Searching for the best lower bound from a fixed number of operators: 4 electrons in 6 orbitals of the molecule B=C=C=C with its C3–C4 bond stretched to 2.00 Å

The molecule C₃H₃B (SMILES B=C=C=C, with its heavy atoms numbered from the left), with its C3–C4 bond stretched from 1.30 to 2.00 Å. It lies in the yz plane. Bond lengths in Å: B–C2 1.36; C2–C3 1.28. We keep 4 electrons in 6 delocalized RHF/6-31G* orbitals, named by their main parts, and freeze the other 22. Filled in the mean field: 1 = πy(B–C2–C3), 2 = πx(B–C2–C3). Empty: 3 = py(B) + πy*(C2–C3), 4 = πx*(B–C2) + πx*(C2–C3–C4), 5 = πx*(B–C2) − πx*(C2–C3–C4), 6 = py(B) − πy*(C2–C3).

Let a_p and b_p remove an up and a down electron from orbital p, and E_pq = a_p†a_q + b_p†b_q. Then H = Σ h_pq E_pq + ½ Σ (pq|rs) (E_pq E_rs − δ_qr E_ps) is defined by these rounded integrals, with h_pq = h_qp and (pq|rs) = (qp|rs) = (rs|pq). Any others are set to zero. That can drop small repulsion integrals, apart from their mean field, which we add to h. With that and the rounding, this H is only a model of the active space. Energies are in millihartree.
h11 = −1639, h22 = −1629, h33 = −1183, h44 = −1110, h55 = −1154, h66 = −1174, h13 = 31, h16 = 185, h24 = 95, h25 = 192, h36 = 117, h45 = 42
(11|11) = 437, (11|22) = 397, (11|33) = 335, (11|44) = 301, (11|55) = 391, (11|66) = 426, (22|22) = 428, (22|33) = 320, (22|44) = 315, (22|55) = 414, (22|66) = 394, (33|33) = 371, (33|44) = 313, (33|55) = 331, (33|66) = 354, (44|44) = 326, (44|55) = 330, (44|66) = 315, (55|55) = 427, (55|66) = 404, (66|66) = 442
(12|12) = 16, (13|13) = 79, (16|16) = 95, (24|24) = 73, (25|25) = 89, (34|34) = 13, (36|36) = 104, (45|45) = 97, (56|56) = 15
(11|13) = −31, (11|16) = −64, (11|24) = −36, (11|25) = −59, (11|36) = −49, (11|45) = −21, (22|16) = −61, (22|24) = −22, (22|25) = −74, (22|36) = −25, (33|16) = 17, (33|36) = 14, (33|45) = 18, (44|25) = 19, (55|13) = −19, (55|16) = −46, (55|24) = −29, (55|25) = −56, (55|36) = −33, (55|45) = −14, (66|13) = −23, (66|16) = −54, (66|24) = −28, (66|25) = −51, (66|36) = −39, (66|45) = −14
(12|56) = 14, (13|16) = −30, (13|24) = 62, (13|25) = −15, (13|36) = 84, (13|45) = 69, (16|24) = −12, (16|25) = 71, (16|36) = −18, (16|45) = −26, (24|36) = 70, (24|45) = 77, (25|45) = −18, (36|45) = 83

E₀ is the lowest energy of this finite-basis H for 4 electrons with total spin 0. ⟨H⟩ is linear in the moments γ_pq = ⟨E_pq⟩ and Γ(pq|rs) = ⟨E_pq E_rs⟩ − δ_qr γ_ps, the spin-free one- and two-electron reduced density matrices (RDMs). As H is real, we can take the state to be real, with γ_pq = γ_qp and Γ(pq|rs) = Γ(rs|pq) = Γ(qp|sr). Minimizing ⟨H⟩ over all values of the moments that meet a chosen set of necessary conditions is a semidefinite program, and gives a lower bound (the variational 2-RDM method, or bootstrap).

Our operators are the excitations E_pq, the triplet excitations M_pq = √6 b_p†a_q, the singlet pairs S_pq = b_q a_p + b_p a_q, the triplet pairs T_pq = √6 a_q a_p, the hole pairs S† and T†, and c_p = √2 a_p and c†. The square roots only clear fractions. Averaging a state over all directions of its spin leaves γ and Γ unchanged, so we always do so, for trial states too. Then γ and Γ determine the averages of our operators' products. Normal ordering gives
⟨E_pq†E_rs⟩ = δ_pr γ_qs + Γ(qp|rs)
⟨M_pq†M_rs⟩ = 3δ_pr γ_qs − Γ(qp|rs) − 2Γ(qs|rp)
⟨S_pq†S_rs⟩ = Γ(pr|qs) + Γ(ps|qr)
For holes, add 2δ_pq w_rs + 2δ_rs w_pq − δ_ps w_rq − δ_rq w_ps to each Γ(pq|rs), where w = δ − γ.

The N-representability conditions that we impose are:
- Sum rules, two for the number of electrons and one for the total spin: Σ γ_pp = 4, Σ_r Γ(pq|rr) = 3γ_pq and Σ_r Γ(pr|rq) = 0.
- Box bounds: 0 ≤ γ_pp ≤ 2, 0 ≤ Γ(pp|qq) ≤ 4, and any other γ is within ±1 and Γ within ±2.
- ⟨A†A⟩ ≥ 0 for each single operator A above.
- The square O†O has ⟨O†O⟩ ≥ 0 for every real combination O of the operators in a chosen basis, so that their moment matrix ⟨A†B⟩ is positive semidefinite. It has a block for each type of operator, and the constant 1 counts as type E. Complete blocks give the P (S, T), Q (S†, T†) and G (E, M) conditions.

This H is small enough to diagonalize, so we do that first. To make a trial state, we take the main kets of the exact lowest state, and optimize and round their amplitudes. This trial state, which we don't normalize, gives an upper bound. In its kets, pq creates the singlet pair a_p†b_q† + a_q†b_p†, and pp creates a_p†b_p†.
ψ = 500|11 22⟩ − 57|22 33⟩ − 46|11 44⟩ − 43|13 24⟩ − 39|22 66⟩ − 37|11 55⟩ − 26|16 25⟩ + 20|22 36⟩ + 14|16 22⟩ + 12|11 25⟩ + 12|24 36⟩ + 11|13 45⟩ + 11|25 33⟩ + 8|16 44⟩ + 7|13 25⟩ + 7|33 44⟩ + 7|55 66⟩ + 5|16 24⟩ − 4|24 66⟩ − 4|36 44⟩ + 3|13 44⟩ − 3|13 55⟩ − 3|25 36⟩ − 2|16 45⟩ − 2|25 66⟩ − 2|36 45⟩
Its energy is U ≈ −4184.229, and its correlation energy, counted from its first ket, is 69. The orbitals hold 1.91, 1.93, 0.06, 0.05, 0.03 and 0.03 electrons, each rounded separately. By the gap we mean U minus the lower bound, and by a gain or loss a rise or fall of the lower bound. We also solve with complete blocks beforehand, and use that bound and E₀ to judge our progress and decide when to stop.

We start with the operators that act only within orbitals {1, 6}, {2, 5} or {3, 4}:
Complete blocks: c, c†
Block E: 1, E11, E16, E22, E25, E33, E34, E43, E44, E52, E55, E61, E66
Block M: M11, M16, M22, M25, M33, M34, M43, M44, M52, M55, M61, M66
Block S: S11, S16, S22, S25, S33, S34, S44, S55, S66
Block S†: S11†, S16†, S22†, S25†, S33†, S34†, S44†, S55†, S66†
Block T: T16, T25, T34
Block T†: T16†, T25†, T34†
The bound is then −8683.

We may add 13 operators, and want the smallest gap. We first choose them greedily. At each step we look for single operators or small groups that would rule out the current minimizer, and shortlist them, mainly by cheap estimates that use ψ. We try each candidate by solving again, and keep the one that raises the bound most per operator. Those that we show or work through are picked afterwards: the winner, and a sample that favours large gains and violations. Choices are made before rounding, and ties or very near ties are broken arbitrarily. Gains, losses and computed bounds follow from the rounded gaps, so a very small gain or loss shows as zero. Moments, matrix entries, weights and other diagnostics are each rounded from unrounded values, so they can disagree in the last digits, or show as zero when small. Numbers are computed in floating point unless they are called proved. Proved bounds are rounded outwards, and the windows between them come from the printed numbers, as do percentages. By the minimizer we mean the optimal moments, taken near their analytic centre if they aren't unique.

The dual solution is a certificate: it writes ⟨H⟩ as the bound plus nonnegative terms, such as weighted squares. A term's slack is its value in ψ, so the slacks add up to the gap and show where the bound, or ψ, falls short. In a tight certificate, an operator's square can therefore have a large weight only if the operator nearly annihilates ψ. A certificate's split into squares isn't unique, so squares that we quote in different places can come from different splits.

Step 1. The gap is 4499. We try 30 candidates, and show 9.
Terms with most slack, taking at most one from each block: 166(2 + Γ(36|45)) has 335; 166(2 + Γ(36|54)) has 333; 140(2 + Γ(24|36)) has 278.
(a) The minimizer has Γ(11|36) = 2 (−0.01 in ψ; coefficient −98 in ⟨H⟩, counting every term with this moment), Γ(13|61) = 2 (−0.01 in ψ; coefficient −60 in ⟨H⟩), γ33 = 0.07, γ36 = −0.05, γ66 = 0.03, Γ(11|33) = 0.10, Γ(11|66) = 0.01, Γ(13|31) = −0.04 and Γ(16|61) = 0.01. For O = M13 + M16,
⟨O†O⟩ = [3γ33 − 2Γ(11|33) − Γ(13|31)] + [3γ66 − 2Γ(11|66) − Γ(16|61)] + 2[3γ36 − 2Γ(11|36) − Γ(13|61)] = 0.05 + 0.06 − 12.30 = −12.19, against 0.1 in ψ.
Adding M13 would constrain Γ(13|61), Γ(13|16), Γ(11|13), Γ(16|63) and 8 more, whose box-bound terms have slack 120 + 116 + 82 + 72 + 393 = 783. It gains 472.
(b) The minimizer has Γ(13|52) = 2 (−0.02 in ψ; coefficient −30 in ⟨H⟩), Γ(25|54) = 2 (0.00 in ψ; coefficient −36 in ⟨H⟩), Γ(13|54) = −2 (−0.02 in ψ; coefficient 138 in ⟨H⟩), γ55 = 0.03, Γ(25|52) = 0.01 and Γ(45|54) = −0.03. For O = E13 − E25 + E45,
⟨O†O⟩ = [γ33 + Γ(13|31)] + [γ55 + Γ(25|52)] + [γ55 + Γ(45|54)] − 2Γ(13|52) + 2Γ(13|54) − 2Γ(25|54) = 0.03 + 0.04 + 0.00 − 4.00 − 4.00 − 4.00 = −11.93, against 0.2 in ψ.
Adding E13 and E45 would constrain Γ(13|54), Γ(33|45), Γ(13|61), Γ(13|16) and 15 more, whose box-bound terms have slack 274 + 128 + 120 + 116 + 902 = 1540. They gain 1506, and separately they gain 618 and 604.
Gains from other candidates: E13 → 618; E31 and E45 → 1389; E45 → 604; M63 → 562; S24 → 208; S36 → 446; S13† → 373.
We keep E13 and E45.

In tables, O combines the new operators, and perhaps some already in the basis, so that its square has a negative average at the minimizer.

Step 2. The gap is 2993. We try 31 candidates, and show 10.
Slack in each block or other part of the certificate, leaving out any that rounds to zero: box bounds 2924, single operators 5, E 32, M 10, S 11, S† 1, c 10.
The off-diagonal moments that lower the minimizer's energy most, relative to ψ, are Γ(36|45) = −2 (0.02 in ψ; coefficient 166 in ⟨H⟩), Γ(36|54) = −2 (0.00 in ψ; coefficient 166 in ⟨H⟩), Γ(24|36) = −2 (−0.02 in ψ; coefficient 140 in ⟨H⟩) and Γ(24|63) = −2 (−0.02 in ψ; coefficient 140 in ⟨H⟩).
The minimizer has Γ(13|45) = −2 (−0.01 in ψ; coefficient 138 in ⟨H⟩), γ33 = 0.25, γ44 = 0.10, Γ(13|31) = 0.11 and Γ(45|54) = 0.01. For O = E54 + 0.9 E13,
⟨O†O⟩ = [γ44 + Γ(45|54)] + 0.81[γ33 + Γ(13|31)] + 1.8Γ(13|45) = 0.11 + 0.29 − 3.60 = −3.20, against 0.10 in ψ.
Adding E54 would constrain Γ(13|45), whose box-bound term has slack 274. It gains 254.
Other candidates:
add | O | ⟨O†O⟩ | in ψ | gain
E24, E36 | E24 + E36 + 0.9 E33 | −11 | 0.1 | 1826
E24, E36, E42 | E36 + E44 + 0.8 E24 + 0.7 E42 | −16 | 0.9 | 2285
E36 | E36 + 0.7 E33 + 0.7 E45 | −5.7 | 0.05 | 918
E63 | E63 + 0.8 E45 + 0.7 E33 | −5.7 | 0.13 | 857
M13 | M13 + M16 | −8.5 | 0.05 | 171
M36 | M36 + M66 | −12 | 0.2 | 392
M63 | M63 + M66 | −12 | 0.1 | 344
S36 | S36 − S66 | −7.8 | 0.06 | 279
S13† | S13† − 0.7 S66† | −3.4 | 2.0 | 143
We keep E36, which moves an electron from py(B) − πy*(C2–C3) to py(B) + πy*(C2–C3). Since E36 takes an electron from the nearly empty py(B) − πy*(C2–C3), it nearly annihilates ψ, and its square averages to only 0.035 there. The new certificate has E36 in the square of E36 + 0.57 E45 + 0.42 E13 + 0.32 E33 + …, with weight 145, and its cross terms with E36 supply all of the coefficient 166 of Γ(36|54) in ⟨H⟩.

Step 3. The gap is 2075. We try 30 candidates, and show 9.
Terms with most slack: 166(2 + Γ(36|45)) has 335; 140(2 + Γ(24|36)) has 278.
(a) The minimizer has Γ(11|24) = 2 (0.00 in ψ; coefficient −72 in ⟨H⟩) and Γ(12|41) = 1.34 (0.00 in ψ; coefficient 0 in ⟨H⟩). For A = S12† and B = S14†,
⟨A†A⟩ = 2 − γ11 − γ22 + Γ(11|22) + Γ(12|21) = 0
⟨A†B⟩ = −γ24 + Γ(11|24) + Γ(12|41) = 3.75, ⟨B†B⟩ = 2 − γ11 − γ44 + Γ(11|44) + Γ(14|41) = 0.26
So O = A − B has ⟨O†O⟩ = −7.2, against 0.11 in ψ.
Adding S12† and S14† would constrain Γ(13|24) and Γ(11|24), whose box-bound terms have slack 209 + 32 = 241. They gain 29, though neither helps alone. The new minimizer satisfies this square mainly by moving Γ(12|41) from 1.34 to −2.
(b) The minimizer has Γ(24|44) = −2 (0.00 in ψ; coefficient 0 in ⟨H⟩), γ44 = 0.09, Γ(22|44) = 0.17, Γ(24|42) = −0.09 and Γ(44|44) = 0.06. For O = M24 − M44,
⟨O†O⟩ = [3γ44 − 2Γ(22|44) − Γ(24|42)] + [3γ44 − 3Γ(44|44)] + 6Γ(24|44) = 0.02 + 0.09 − 12.00 = −11.89, against 0.1 in ψ.
Adding M24 would constrain Γ(24|33), Γ(24|44), Γ(16|42), Γ(16|24) and 3 more, whose box-bound terms have slack 112 + 112 + 48 + 47 + 60 = 379. It gains 132.
(c) The minimizer has Γ(22|24) = −2 (0.01 in ψ; coefficient −44 in ⟨H⟩) and Γ(11|24) = 2 (0.00 in ψ; coefficient −72 in ⟨H⟩). For A = E24, B = E11 and C = E22,
⟨A†A⟩ = γ44 + Γ(24|42) = 0
⟨A†B⟩ = Γ(11|24) = 2, ⟨B†B⟩ = γ11 + Γ(11|11) = 3.28
⟨A†C⟩ = γ24 + Γ(22|24) = −2.41, ⟨B†C⟩ = Γ(11|22) = 3.23, ⟨C†C⟩ = γ22 + Γ(22|22) = 3.82
So O = A − 0.7B + 0.7C has ⟨O†O⟩ = −5.9, against 0.16 in ψ.
Adding E24 would constrain Γ(24|63), Γ(13|42), Γ(24|33), Γ(24|44) and 5 more, whose box-bound terms have slack 277 + 257 + 112 + 112 + 156 = 914. It gains 908.
Gains from other candidates: E54 → 590; E63 → 328; M21 → 47; M42 → 84; S24 → 140; S24† → 81.
We keep E24. The new certificate has E24 in the square of E24 + 0.84 E36 + 0.75 E13 + 0.48 E45 + …, with weight 83, and its cross terms with E24 supply all of the coefficient 140 of Γ(24|63) in ⟨H⟩.

Step 4. The gap is 1167. We try 26 candidates, and show 13.
Terms with most slack: 166(2 + Γ(36|45)) has 335; 140(2 + Γ(24|36)) has 278.
(a) The minimizer has Γ(36|45) = −2 (0.02 in ψ; coefficient 166 in ⟨H⟩), γ33 = 0.20, γ55 = 0.05, Γ(36|63) = 0.01 and Γ(45|54) = 0. For O = E45 + E63,
⟨O†O⟩ = [γ55 + Γ(45|54)] + [γ33 + Γ(36|63)] + 2Γ(36|45) = 0.05 + 0.21 − 4.00 = −3.74, against 0.12 in ψ.
Adding E63 would constrain Γ(36|45) and Γ(24|36), whose box-bound terms have slack 335 + 278 = 613. It gains 600.
(b) The minimizer has Γ(13|45) = −2 (−0.01 in ψ; coefficient 138 in ⟨H⟩), γ44 = 0.11, Γ(11|55) = 0.08, Γ(15|43) = 0, Γ(15|51) = −0.03, Γ(33|44) = 0.10 and Γ(34|43) = −0.10. For O = M15 − M34,
⟨O†O⟩ = [3γ55 − 2Γ(11|55) − Γ(15|51)] + [3γ44 − 2Γ(33|44) − Γ(34|43)] + 2[2Γ(13|45) + Γ(15|43)] = 0.02 + 0.23 − 8.00 = −7.75, against 0.08 in ψ.
Adding M15 would constrain Γ(13|45), whose box-bound term has slack 274. It gains 114.
(c) The minimizer has Γ(24|36) = −2 (−0.02 in ψ; coefficient 140 in ⟨H⟩), γ66 = 0.07, Γ(22|66) = 0.11, Γ(26|34) = 0 and Γ(26|62) = −0.05. For O = M26 − 0.9 M43,
⟨O†O⟩ = [3γ66 − 2Γ(22|66) − Γ(26|62)] + 0.81[3γ33 − 2Γ(33|44) − Γ(34|43)] + 1.8[2Γ(24|36) + Γ(26|34)] = 0.04 + 0.41 − 7.20 = −6.75, against 0.09 in ψ.
Adding M26 would constrain Γ(24|36), whose box-bound term has slack 278. It gains 94.
Gains from other candidates: E31 → 472; E42 → 459; E54 → 589; M45 → 3; M54 → 5; M62 → 8; S12 → 0; S56 → 0; S12† → 0; T56 → 0.
We keep E63, which moves an electron from py(B) + πy*(C2–C3) to py(B) − πy*(C2–C3). Since E63 takes an electron from the nearly empty py(B) + πy*(C2–C3), it nearly annihilates ψ, and its square averages to only 0.067 there. The new certificate has E63 in the square of E45 + 0.84 E24 + 0.69 E63 + 0.59 E36 + …, with weight 120, and its cross terms with E63 supply all of the coefficient 166 of Γ(36|45) in ⟨H⟩.

Step 5. The gap is 567. We try 29 candidates, and show 12.
Terms with most slack: 138(2 + Γ(13|45)) has 274; 124(2 + Γ(13|24)) has 209.
(a) The minimizer has Γ(13|45) = −2 (−0.01 in ψ; coefficient 138 in ⟨H⟩), γ11 = 1.64, γ55 = 0.09, Γ(13|31) = 0.05 and Γ(45|54) = 0.01. For O = E45 + 0.7 E31,
⟨O†O⟩ = [γ55 + Γ(45|54)] + 0.49[γ11 + Γ(13|31)] + 1.4Γ(13|45) = 0.10 + 0.83 − 2.80 = −1.87, against 1.0 in ψ.
Adding E31 would constrain Γ(13|45) and Γ(13|24), whose box-bound terms have slack 274 + 209 = 483. It gains 495.
(b) The minimizer has γ44 = 0.17, Γ(11|55) = 0.17, Γ(15|43) = 0, Γ(15|51) = −0.08, Γ(33|44) = 0.00 and Γ(34|43) = 0.00. For O = M15 − 0.9 M34,
⟨O†O⟩ = [3γ55 − 2Γ(11|55) − Γ(15|51)] + 0.81[3γ44 − 2Γ(33|44) − Γ(34|43)] + 1.8[2Γ(13|45) + Γ(15|43)] = 0.01 + 0.41 − 7.20 = −6.78, against 0.06 in ψ.
Adding M15 would constrain Γ(13|45), whose box-bound term has slack 274. It gains 105.
(c) The minimizer has Γ(13|33) = −0.22 (0.00 in ψ; coefficient 0 in ⟨H⟩), Γ(13|13) = −0.64 (−0.21 in ψ; coefficient 79 in ⟨H⟩), Γ(11|11) = 1.57, Γ(11|13) = 0.08, Γ(11|33) = 0.06 and Γ(33|33) = 0.27. For O = S13 + S33 + 0.3 S11,
⟨O†O⟩ = [Γ(11|33) + Γ(13|31)] + 2Γ(33|33) + 0.18Γ(11|11) + 4Γ(13|33) + 1.2Γ(11|13) + 1.2Γ(13|13) = 0.11 + 0.54 + 0.28 − 0.88 + 0.10 − 0.77 = −0.62, against 0.20 in ψ.
Adding S13 gains 5.
Gains from other candidates: E21, E23 and E26 → 0; E23 and E26 → 0; E42 → 198; E54 → 278; M42 → 1; M51 → 0; S14 and S35 → 0; S36 → 7; S36† → 6.
We keep E31, which moves an electron from πy(B–C2–C3) to py(B) + πy*(C2–C3).

Steps 6 to 12, showing only what we keep:
step | gap | add | O | ⟨O†O⟩ | in ψ | gain
6 | 72.4 | E42 | E13 + 0.4 E42 | −0.35 | 0.15 | 34.5
7 | 37.9 | E54 | E13 + E54 | −0.56 | 0.11 | 23.2
8 | 14.66 | S45 | S45 − 0.8 S44 | −0.18 | 0.025 | 1.11
9 | 13.55 | S36 | S36 + 0.6 S33 | −0.062 | 0.0077 | 0.62
10 | 12.93 | S24 | S55 − 0.9 S45 − 0.7 S44 − 0.5 S24 | −0.028 | 0.0044 | 0.39
11 | 12.54 | S13 | S36 + 0.3 S13 − 0.05 S11 | −0.0082 | 0.00053 | 0.37
12 | 12.17 | M45 | M44 + 0.9 M22 − 0.9 M45 | −0.091 | 0.10 | 0.18

With 13 operators added, the bound is −4196.22 and the gap is 11.99.

Later choices can make earlier ones redundant, so we next try swaps. We take out each of the added operators in turn, try up to 20 likely others in its place, and list the best of them. For up to seven rounds we make the best swap, unless it gains very little. After the first round, a table may show only the best swap and a random sample of the others.

Swap 1. The gap is 11.99.
Slack by part: box bounds 0.1, single operators 0.7, E 8.5, M 0.7, S 1.4, S† 0.6.
Off the diagonal, the energy is lowered most by Γ(13|24) = −0.40 (−0.32 in ψ; coefficient 124 in ⟨H⟩), Γ(36|45) = −0.03 (0.02 in ψ; coefficient 166 in ⟨H⟩), Γ(16|25) = −0.24 (−0.19 in ψ; coefficient 142 in ⟨H⟩) and γ24 = −0.024 (0.006 in ψ; coefficient 190 in ⟨H⟩).
take out | gap without it | put in | gap then
E13 | 247.2 | M12 | 205.3
E24 | 240.1 | M12 | 195.5
E31 | 58.9 | T36 | 58.2
E36 | 62.1 | M36 | 60.5
E42 | 47.9 | S24† | 47.7
E45 | 52.4 | T45 | 50.7
E54 | 33.3 | T45 | 32.8
E63 | 33.7 | M36 | 32.5
M45 | 12.17 | M54 | 12.02
S13 | 12.34 | M31 | 12.14
S24 | 12.30 | S36† | 12.10
S36 | 13.11 | M31 | 12.75
S45 | 12.96 | M24 | 12.52
These swaps would gain very little, if anything, so we stop.

A greedy search favours the blocks that it has already opened. So for each block that lacks more than 6 operators at the start, we also try filling it first, and using the others only once it stops gaining. In both stages we undo any last steps that gain little per operator. These are the operators picked, with the gap after each:
Block E first: E13 and E45 → 2993; E36 → 2075; E24 → 1167; E63 → 567; E31 → 72.4; E42 → 37.9; E54 → 14.66; E12, E64 and E65 → 14.48; E21 → 14.32; E56 → 14.09.
Block M first: M63 → 3937; M13 → 3672; M24 → 3483; M45 → 3313; M26 → 3152; M12, M14, M15 and M64 → 2594; M35 → 2210; M65 → 1944; M32 → 1755; M54 → 1559.
Block S first: we end with the same operators as the greedy search.
Block S† first: S13† → 4126; S36† → 3781; S24† → 3648; S45† → 3583; E45 → 3110; E36 → 2529; E13, E24 and E31 → 691; E63 → 70.1; E42 → 37.7; E54 → 14.01; S45 → 13.14.
Block T first: we find no operator or small group in it that is worth adding.
Block T† first: we find no operator or small group in it that is worth adding.
We also try a beam search, with a tighter shortlist. It extends each basis by only its most promising candidates, and keeps the best four such bases of each size, counting those with equal gaps as one. It picks these, with the gap after each: E45 → 3895; E13, E24 and E36 → 1167; E54 → 578; E42 → 91.8; E31 → 37.5; E63 → 14.66; S45 → 13.55; M31 → 13.21; M13 → 12.53; S24 → 12.06; S36 → 11.92.

We can also work downwards, by completing blocks and then repeatedly dropping the new operators that the certificate needs least, until few enough are left:
blocks completed | new operators | gap with them all | left after pruning | gap
all | 96 | 2.651 | E13, E24, E31, E36, E42, E45, S14, S35, S36, S56, T14, T35, T56 | 54.8
We also try completing block E or block M, but even that doesn't beat the greedy choice, so we don't prune them.

The best choice that we kept is E13, E24, E31, E36, E42, E45, E54, E63, M13, M31, S24, S36 and S45, with a gap of 11.92 against the greedy 11.99. It has 11 operators in common with the greedy choice.

Completing every block, which gives all of P, Q and G, would leave a gap of 2.651. Adding the T1 and T2 conditions as well, ⟨O†O + OO†⟩ ≥ 0 for every cubic O, would leave 0.562.

The sum-of-squares certificate for the conditions that we chose, rounded to rational numbers and verified in exact arithmetic, proves E₀ ≥ −4196.15. These are some of its main squares:
weight | operator | slack
248 | E25 + 0.23 E16 + 0.19 E44 + 0.15 E33 + … | 1.2
219 | E16 + 0.17 E33 + 0.12 E52 + 0.12 E44 + … | 0.9
128 | E24 + 0.43 E36 + 0.41 E45 + 0.41 E13 + … | 2.1
98 | E13 + 0.46 E36 + 0.29 E54 + 0.29 E45 + … | 1.3
48 | M16 − 0.21 M33 − 0.15 M25 + 0.09 M11 + … | 0.3
26 | S33 + 0.24 S66 + 0.15 S11 + 0.06 S36 + … | 0.2
To see why E16 and E52 go together, note that E16|16 25⟩ = 2 E52|11 22⟩. These kets have amplitudes −26 and 500 in ψ, so they cancel in E16 + 0.1 E52. Its square averages to 0.023 in ψ, against 0.042 for E16 alone.
Note that S33|22 33⟩ = S11|11 22⟩. These kets have amplitudes −57 and 500 in ψ, so they cancel in S33 + 0.11 S11. Its square averages to 0.0048 in ψ, against 0.052 for S33 alone.

With the trial state, we have proved −4196.15 ≤ E₀ ≤ −4184.22, a window of 11.93, or 17% of ψ's correlation energy. Our earlier diagonalization gave E₀ ≈ −4184.56, so the lower bound is off by 11.59 and the upper by 0.34.